A ladder of bounds on the lowest ¹A₁, ³E and ¹E levels of two electrons on charges 3/2, 3/2, 3/2 and 1 (regular tetrahedron, R = 1.5 bohr)

Two electrons move in the continuum around fixed point charges: X(1), X(2), X(3) and X(4) form a regular tetrahedron of edge R, where R = 1.5. In atomic units Ĥ = h₁ + h₂ + 1/r₁₂, with h = −∇²/2 − (3/2)/r_X(1) − (3/2)/r_X(2) − (3/2)/r_X(3) − 1/r_X(4). Energies omit the Coulomb energy among the centres, 3·(3/2)/1.5 + 3·(9/4)/1.5 = 7.5. The point group is C3v, with X(1) at (0.43, 0.75, −0.22), X(2) at (0.43, −0.75, −0.22), X(3) at (−0.87, 0, −0.22) and X(4) at (0, 0, 1.00). In each of the sectors ¹A₁ (totally symmetric), ³E (transforming like x) and ¹E, the levels are E₀ ≤ E₁ ≤ …, with each multiplet counted once. Enclose E₀.

Bounds are rounded outwards (lower ones and ρ down, upper ones up). Percentage gaps come from the printed numbers.

The simplest bound unites the centres. With the hydrogen-like g_A = −∇²/2 − 5.5/r_A, h = (3/11)g_X(1) + (3/11)g_X(2) + (3/11)g_X(3) + (2/11)g_X(4), so dropping the repulsion and filling each g's shells gives at least −30.25 for singlets (1s²) and −18.90625 for triplets (1s 2s). The states of h below −0.74 are counted by the eigenvalues above 1 of its Birman–Schwinger kernel. Expanding that in 1540 Sturmians, with a bound on the rest, shows that eigenvalue number 30 is at most 0.944, so there are only 29: 10×a₁ + 9×e + a₂. Gaussian orbitals |i⟩ approximate those, and 2×a₁ + 2×e more allow for correlation. Bounds on their residuals prove h ≥ Σ eᵢ|i⟩⟨i| − 0.74(1 − P), where P projects on all 35. These are the main ones used below, with their radius about the centre of charge, their mean inverse distance from each kind of centre (which shows where they sit) and their e:

orbital | √⟨r²⟩ | ⟨1/r_X(1)⟩ | ⟨1/r_X(4)⟩ | e
1a₁ | 1.01 | 1.07 | 0.86 | −4.375
1e | 1.33 | 1.02 | 0.65 | −3.095
2a₁ | 1.45 | 0.70 | 1.24 | −2.747
3a₁ | 2.28 | 0.55 | 0.51 | −1.900
2e | 2.1 | 0.61 | 0.53 | −1.701
3e | 2.3 | 0.52 | 0.54 | −1.566

¹A₁ has 12·13/2 (a₁⊗a₁) + 11·12/2 (e⊗e) + 1·2/2 (a₂⊗a₂) = 145 configurations. ³E has 12·11 (a₁⊗e) + 11·10/2 (e⊗e) + 11·1 (e⊗a₂) = 198 configurations. ¹E has 12·11 (a₁⊗e) + 11·12/2 (e⊗e) + 11·1 (e⊗a₂) = 209 configurations. Without repulsion a configuration has its bare energy, the sum of its e. A state with an electron outside P is only known to lie above −4.375 − 0.74 = −5.115, a ceiling on every bound from these orbitals. Bazley's projection restores part of the repulsion: by Cauchy–Schwarz, 1/r₁₂ is at least the operator that is (Q r₁₂ Q)⁻¹ on a set Q of configurations and 0 elsewhere, so that replacement lowers every level.

Alone in Q, a configuration is lifted by 1/⟨r₁₂⟩, which is less than its true ⟨1/r₁₂⟩, while the others stay at their bare energies. The lowest few are:

sector | configuration | bare | ⟨r₁₂⟩ | bare + 1/⟨r₁₂⟩ | ⟨1/r₁₂⟩
¹A₁ | (1a₁)² | −4.375 − 4.375 = −8.750 | 1.315 | −7.99 | 0.975
¹A₁ | 1a₁ 2a₁ | −4.375 − 2.747 = −7.122 | 1.492 | −6.45 | 0.865
¹A₁ | 1a₁ 3a₁ | −4.375 − 1.900 = −6.275 | 2.285 | −5.84 | 0.609
¹A₁ | (1e)² | −3.095 − 3.095 = −6.190 | 1.581 | −5.56 | 0.931
³E | 1a₁ 1e | −4.375 − 3.095 = −7.470 | 1.770 | −6.91 | 0.642
³E | 1a₁ 2e | −4.375 − 1.701 = −6.076 | 2.188 | −5.62 | 0.536
³E | 1a₁ 3e | −4.375 − 1.566 = −5.941 | 2.327 | −5.51 | 0.502
³E | 1e 2a₁ | −3.095 − 2.747 = −5.842 | 1.889 | −5.31 | 0.606
¹E | 1a₁ 1e | −4.375 − 3.095 = −7.470 | 1.299 | −6.70 | 1.02
¹E | (1e)² | −3.095 − 3.095 = −6.190 | 1.710 | −5.61 | 0.775
¹E | 1a₁ 2e | −4.375 − 1.701 = −6.076 | 2.154 | −5.61 | 0.598
¹E | 1a₁ 3e | −4.375 − 1.566 = −5.941 | 2.306 | −5.51 | 0.540

With Q made of all configurations of the lowest orbitals (39 s in all), each sector's first two levels are bounded as follows:

orbitals | size of Q in ¹A₁ | E₀ ≥ | E₁ ≥ | size of Q in ³E | E₀ ≥ | E₁ ≥ | size of Q in ¹E | E₀ ≥ | E₁ ≥
1 | 1 | −7.990 | −7.122 | 0 | −7.470 | −6.076 | 0 | −7.470 | −6.190
3 | 2 | −7.959 | −7.122 | 1 | −6.906 | −6.076 | 2 | −6.693 | −6.076
4 | 4 | −7.950 | −6.446 | 2 | −6.906 | −6.076 | 3 | −6.692 | −6.076
5 | 7 | −7.931 | −6.446 | 3 | −6.895 | −6.076 | 4 | −6.690 | −6.076
8 | 13 | −7.929 | −6.436 | 9 | −6.889 | −5.941 | 11 | −6.675 | −5.941
13 | 25 | −7.923 | −6.411 | 26 | −6.881 | −5.614 | 30 | −6.654 | −5.662
18 | 44 | −7.917 | −6.410 | 50 | −6.878 | −5.604 | 55 | −6.651 | −5.658
29 | 101 | −7.914 | −6.401 | 135 | −6.875 | −5.600 | 144 | −6.644 | −5.655
32 | 122 | −7.897 | −6.400 | 165 | −6.866 | −5.590 | 175 | −6.635 | −5.650
35 | 145 | −7.894 | −6.389 | 198 | −6.864 | −5.590 | 209 | −6.627 | −5.648

For a normalized ψ of K symmetrized correlated Gaussians, λ = ⟨Ĥ⟩ is an upper bound and r = (Ĥ − λ)ψ is the residual. If λ < ρ ≤ E₁, then (Ĥ − E₀)(Ĥ − ρ) ≥ 0, which gives Temple's E₀ ≥ λ − ‖r‖²/(ρ − λ). Even with half its kinetic energy, h is certified to stay above −5.5. So with T the electrons' kinetic energy and any s > 0, Ĥ + c ≥ (T + s)/2 for c = 11 + s/2. Dividing the product by Ĥ + c discounts the residual's short wavelengths, and gives the weighted bound E₀ ≥ λ − μ(ρ + c)/(ρ − λ) for a certified μ ≥ 2⟨r|(T + s)⁻¹|r⟩. Both norms are rounded up far enough to cover the rounding of λ.

¹A₁ has ρ = −6.389, s = 2 and c = 12:

K | λ | ‖r‖² | μ | Temple's bound | weighted bound | seconds
2 | −7.783 | 3.22 | 0.133 | −10.10 | −8.319 | 0.2
4 | −7.824 | 2.26 | 0.0556 | −9.40 | −8.042 | 0.4
8 | −7.8418 | 1.34 | 0.0141 | −8.765 | −7.8963 | 1
16 | −7.8469 | 0.762 | 0.00293 | −8.370 | −7.8582 | 2.0
32 | −7.84794 | 0.219 | 0.000391 | −7.999 | −7.84945 | 5.4
64 | −7.848075 | 0.116 | 4.41×10⁻⁵ | −7.9276 | −7.848245 | 18
128 | −7.8480891 | 0.0446 | 6.19×10⁻⁶ | −7.8787 | −7.8481130 | 54

In the last row ρ − λ = 1.4590891, so the weighted bound subtracts 6.19×10⁻⁶·5.611/1.4590891 ≤ 0.0000239.

³E has ρ = −5.59, s = 2 and c = 12:

K | λ | ‖r‖² | μ | Temple's bound | weighted bound | seconds
2 | −6.769 | 3.50 | 0.138 | −9.74 | −7.520 | 0.2
4 | −6.808 | 2.45 | 0.0659 | −8.82 | −7.155 | 0.3
8 | −6.835 | 1.33 | 0.0201 | −7.91 | −6.939 | 0.7
16 | −6.8419 | 0.826 | 0.00514 | −7.502 | −6.8683 | 1.7
32 | −6.84376 | 0.444 | 0.000833 | −7.198 | −6.84802 | 4.3
64 | −6.844055 | 0.212 | 0.000122 | −7.014 | −6.844679 | 15
128 | −6.844096 | 0.0760 | 2.12×10⁻⁵ | −6.9047 | −6.844205 | 49

In the last row ρ − λ = 1.254096, so the weighted bound subtracts 2.12×10⁻⁵·6.41/1.254096 ≤ 0.000109.

¹E has ρ = −5.648, s = 2 and c = 12:

K | λ | ‖r‖² | μ | Temple's bound | weighted bound | seconds
2 | −6.439 | 3.53 | 0.201 | −10.91 | −8.054 | 0.1
4 | −6.508 | 2.59 | 0.0950 | −9.52 | −7.210 | 0.2
8 | −6.539 | 1.78 | 0.0370 | −8.54 | −6.803 | 0.5
16 | −6.5526 | 1.07 | 0.0103 | −7.74 | −6.6250 | 1.4
32 | −6.5568 | 0.468 | 0.00144 | −7.072 | −6.5669 | 3.8
64 | −6.55731 | 0.192 | 0.000230 | −6.769 | −6.55892 | 15
128 | −6.557386 | 0.0816 | 3.65×10⁻⁵ | −6.6472 | −6.557641 | 56

In the last row ρ − λ = 0.909386, so the weighted bound subtracts 3.65×10⁻⁵·6.352/0.909386 ≤ 0.000255.

Here are the lower bounds together. In brackets is each one's gap to the best upper bound, relative to the ionization energy (the ion's ground energy, from a separate trial function, less this level's upper bound: −4.373 + 7.848 = 3.475 for ¹A₁, −4.373 + 6.844 = 2.471 for ³E, −4.373 + 6.557 = 2.184 for ¹E).

method | ¹A₁ | ³E | ¹E
united centres | −30.25 (645%) | −18.907 (488%) | −30.25 (1085%)
bare | −8.750 (26%) | −7.470 (25%) | −7.470 (42%)
Bazley, one configuration | −7.990 (4.1%) | −6.906 (2.5%) | −6.701 (6.6%)
Bazley, 35 orbitals | −7.894 (1.3%) | −6.864 (0.81%) | −6.627 (3.2%)
Temple | −7.8787 (0.88%) | −6.9047 (2.5%) | −6.6472 (4.1%)
weighted | −7.8481130 (0.00069%) | −6.844205 (0.0044%) | −6.557641 (0.012%)
E₀ ∈ | [−7.8481130, −7.8480891] | [−6.844205, −6.844096] | [−6.557641, −6.557386]

³E − ¹A₁ is in [1.0038841, 1.0040170], and the first row whose bound on ³E proves that order is "bare". ¹E − ¹A₁ is in [1.2904481, 1.2907270], and the first row whose bound on ¹E proves that order is "bare". Adding 7.5 for the centres puts ¹A₁ above −0.349, at least 1.901 above separated centres with one 1s electron on a charge 3/2 and one 1s electron on another charge 3/2 (−9/8 − 9/8 = −2.25). Adding 7.5 for the centres puts ³E above 0.655, at least 2.905 above separated centres with one 1s electron on a charge 3/2 and one 1s electron on another charge 3/2. The lowest triplet is ³E, as the same methods give ³A₁ ≥ −6.535 and ³A₂ ≥ −5.612. The last trial functions have these means, which are not bounds (Σ runs over the electrons, and equivalent centres are averaged):

state | kinetic energy | r₁₂ | 1/r₁₂ | Σ1/r_X(1) | Σ1/r_X(4)
¹A₁ | 2.418 | 1.48 | 0.831 | 2.089 | 1.698
³E | 3.228 | 1.87 | 0.604 | 2.042 | 1.486
¹E | 3.047 | 1.57 | 0.811 | 1.980 | 1.505